A donor in a square quantum well in a strong magnetic field

A unit charge sits at the origin, and the electron is kept to −1 < z < 3 by hard walls, with no image forces. In effective atomic units the nonrelativistic electron has H = ½(p + A)² − 100 − 1/r, with A = 100(−y, x, 0), so B = 200, and the lowest Landau level is at 0. In the 3D continuum, enclose E, the lowest level with L_z = 0.

Bounds, including those on constants and percentages, are rounded outwards (lower ones down, upper ones up), as are the least and greatest depths. Gaps and percentages come from the printed numbers.

Binding is measured from the empty well's lowest level, (1/32)π² ≈ 0.30843.

The Landau level n costs 200n. Let Vₙ(z) be the attraction's element between levels 0 and n. A unit charge at the origin has V₀ = 10·g, with ζ = 10·|z| and g = √π exp(ζ²) erfc ζ. That peaks at √(100π) ≤ 17.8, where (Vₙ/V₀)² = 1/4, 9/64 and 25/256 for n = 1, 2, 3, and falls as 1/|z| − 0.005/|z|³. On n ≥ 1, a computed matrix norm gives 1/r ≤ 1.61n√B, so the attraction and E use at most 1.61/√200 + 0.30843/200 ≤ 0.12 of those levels' cost. Completing the square on them puts E between the lowest levels of the 1D wells V₀ and
  W = V₀ + Y/0.88,  Y = Σ Vₙχₙ over all n ≥ 1.
Freezing z gives χₙ = Vₙ/(200n), and Schur's test allows the smoothed χₙ = (200n + ½p_z²)⁻¹Vₙ, taken on the whole line. The table's Y is summed from unrounded Vₙ.
z | axial attraction | V₀ | V₁ | V₂ | frozen Y | smoothed Y
0 | ∞ | 17.7 | 8.86 | 6.6 | 0.69 | 0.35
0.025 | 40.0 | 13.7 | 5.18 | 3.2 | 0.18 | 0.14
0.05 | 20.0 | 10.9 | 3.18 | 1.7 | 0.060 | 0.064
0.1 | 10.0 | 7.58 | 1.37 | 0.50 | 0.010 | 0.014
0.2 | 5.00 | 4.53 | 0.370 | 0.072 | 7.0e-4 | 0.0011
0.5 | 2.00 | 1.96 | 0.0358 | 0.0018 | 6.4e-6 | 7.4e-6
2 | 0.500 | 0.499 | 6.20e-4 | 2.3e-6 | 1.9e-9 | 1.9e-9

The nodes of u″ = −q²u, q² = 2(depth + ε), count the levels below ε. Take ε = −5.77 with the frozen W's greatest depth in each step, and ε = −3.6 with V₀'s least. Start from u(−1) = 0, and carry q and u′/u unrounded.
z | greatest | q | final u′/u | least | q | final u′/u
−1 to −0.35 | 2.76 | 2.45i | 2.66 | 0.995 | 2.28i | 2.53
−0.35 to −0.22 | 4.19 | 1.78i | 2.29 | 2.74 | 1.31i | 2.08
−0.22 to −0.14 | 6.02 | 0.707 | 1.90 | 4.17 | 1.07 | 1.70
−0.14 to −0.1 | 7.61 | 1.92 | 1.63 | 5.99 | 2.19 | 1.41
−0.1 to −0.06 | 10.2 | 2.98 | 1.19 | 7.57 | 2.82 | 1.04
−0.06 to −0.03 | 13.2 | 3.85 | 0.721 | 10 | 3.58 | 0.630
−0.03 to −0.01 | 16.4 | 4.61 | 0.290 | 13 | 4.34 | 0.250
−0.01 to 0.01 | 18.6 | 5.07 | −0.223 | 15.8 | 4.94 | −0.238
0.01 to 0.04 | 16.4 | 4.61 | −0.871 | 11.8 | 4.05 | −0.738
0.04 to 0.07 | 12 | 3.53 | −1.28 | 9.31 | 3.38 | −1.11
0.07 to 0.11 | 9.37 | 2.68 | −1.65 | 7.1 | 2.65 | −1.45
0.11 to 0.16 | 7.14 | 1.66 | −1.95 | 5.42 | 1.91 | −1.76
0.16 to 0.25 | 5.44 | 0.812i | −2.30 | 3.73 | 0.510 | −2.12
0.25 to 0.4 | 3.75 | 2.01i | −2.57 | 2.42 | 1.54i | −2.59
0.4 to 3 | 2.44 | 2.58i | 2.58 | 0.333 | 2.56i | 2.56 (after a node)
With 0 and 1 nodes, −5.77 ≤ E ≤ −3.6.

With fine steps, and χ₁ to χ_N smoothed and used in the trial f(z)(|0⟩ + Σχₙ|n⟩):
N | lower | upper | gap/binding | seconds
0 | −4.697 | −4.642 | 1.1% | 0.2
1 | −4.688 | −4.666 | 0.44% | 0.2
3 | −4.685 | −4.673 | 0.24% | 0.2
10 | −4.6837 | −4.6763 | 0.15% | 0.2
40 | −4.6834 | −4.6768 | 0.13% | 0.2
Relative gaps use the electron's binding energy at the best upper bound, 4.98523. The adiabatic approximation, which keeps V₀ alone, has its level between −4.6432 and −4.6428. So the fine steps account for a gap of at most 0.0081%, and that approximation misses between 0.67% and 0.82% of the binding.

The adiabatic state has ⟨V₀⟩ ≈ 6.51, ⟨z⟩ ≈ 0.020 and √⟨z²⟩ ≈ 0.283 (uncertified), and rms distance from the axis √(2/200) ≈ 0.100.

Varying the lower wall's z at fixed width:
lower wall's z | lower | upper
0 | −0.45699 | −0.45684
−0.5 | −3.9792 | −3.9723
−1 | −4.6834 | −4.6768
−1.5 | −4.7284 | −4.7219
−2 | −4.7309 | −4.7245